Relaxation rate of a birth–death process with inflow

A count n = 0, 1, 2, … rises by one at rate b(n) = 8 (inflow) and falls by one at rate d(n) = 0.2n(n − 1) + 6n/(n + 3) (pairwise competition + Michaelis–Menten removal). Bound the generator's gap Δ, with no cut-off on n.

Bounds are rounded outwards (lower ones down, upper ones up), and the constant B in Hardy's inequality is rounded up. Percentages come from the printed bounds.

For any observable f, the differences f(n+1) − f(n) decay under a tridiagonal matrix whose row n is −d(n), a(n) = b(n) + d(n+1), −b(n+1). Constants drop out, so its lowest level is Δ. A positive trial vector with successive ratios v(n) gives Chen's Barta-type bound Δ ≥ inf κ(n), κ = a(n) − d(n)/v(n−1) − b(n+1)v(n).
With v = 1, κ = (2n³ + 14n² + 24n + 90)/[5(n + 3)(n + 4)], and runs 1.5, 1.3, 1.4, 57/35, 1.92, 2.25, …. Its least value is at n = 1, so Δ ≥ 13/10.

From π(n+1)/π(n) = b(n)/d(n+1), the equilibrium π runs 0.0049, 0.0263, 0.0751, 0.1431, 0.1964, 0.2027, 0.1622, 0.1030, 0.0529, 0.0224, 0.0079, 0.0024, …, with median 5. Hardy's inequality gives Δ ≥ 1/(4B), where B is the largest product of a tail's probability and the resistance Σ1/(πb) between it and the median. From the unrounded π, the largest on each side are 0.2494 × 1.510 for n ≤ 3 and 0.1894 × 1.387 for n ≥ 7. So Δ ≥ 1/(4 × 0.377) ≥ 0.663.

To force κ ≥ x, take p(n) = b(n+1)v(n) from the pivots p(n) = a(n) − x − b(n)d(n)/p(n−1):
n | b | d | a | p at x = 2.08, rounded down | at 2.1, up
0 | 8 | 0 | 9.5 | 7.42 | 7.4
1 | 8 | 1.5 | 10.8 | 7.1 | 7.08
2 | 8 | 2.8 | 12.2 | 6.96 | 6.94
3 | 8 | 4.2 | 484/35 | 6.92 | 6.89
4 | 8 | 204/35 | 15.75 | 6.93 | 6.89
5 | 8 | 7.75 | 18 | 6.97 | 6.91
6 | 8 | 10 | 20.6 | 7.04 | 6.93
7 | 8 | 12.6 | 1296/55 | 7.16 | 6.92
8 | 8 | 856/55 | 26.9 | 7.43 | 6.81
9 | 8 | 18.9 | 398/13 | 8.18 | 6.32
10 | 8 | 294/13 | 243/7 | – | 3.99
11 | 8 | 187/7 | 39.2 | – | −16.4
As p(9) ≥ b(10), continue with v = 1. Then κ(10 + j) − 2.08 ≥ (10j³ + 318j² + 3116j + 9186)/[25(j + 13)(j + 14)] ≥ 0, so Δ ≥ 2.08. The pivot −16.4 shows that a finite block has a level at or below 2.1, so Δ ≤ 2.1.

The same two tests, with x optimized:
pivots kept | tail v | Δ ≥ | Δ ≤ | width over the best upper bound | seconds
2 | 1 | 1.33 | 6.63 | 254% | 0.1
4 | 1 | 1.52 | 3.98 | 118% | 0.1
6 | 1 | 1.84 | 2.80 | 46% | 0.1
9 | 1 | 2.070 | 2.170 | 4.8% | 0.1
11 | 1 | 2.0884 | 2.0988 | 0.50% | 0.1
13 | 1 | 2.08999 | 2.09056 | 0.027% | 0.1
15 | 1 | 2.09006 | 2.09009 | 0.0014% | 0.1

So 2.09006 ≤ Δ ≤ 2.09009, a width of 0.0014% of the upper bound. Hardy reaches 32% of that bound, and v = 1 reaches 62%. The test function n has ⟨b⟩/Var n ≈ 8.000/3.696, about 1.04 times that bound (uncertified).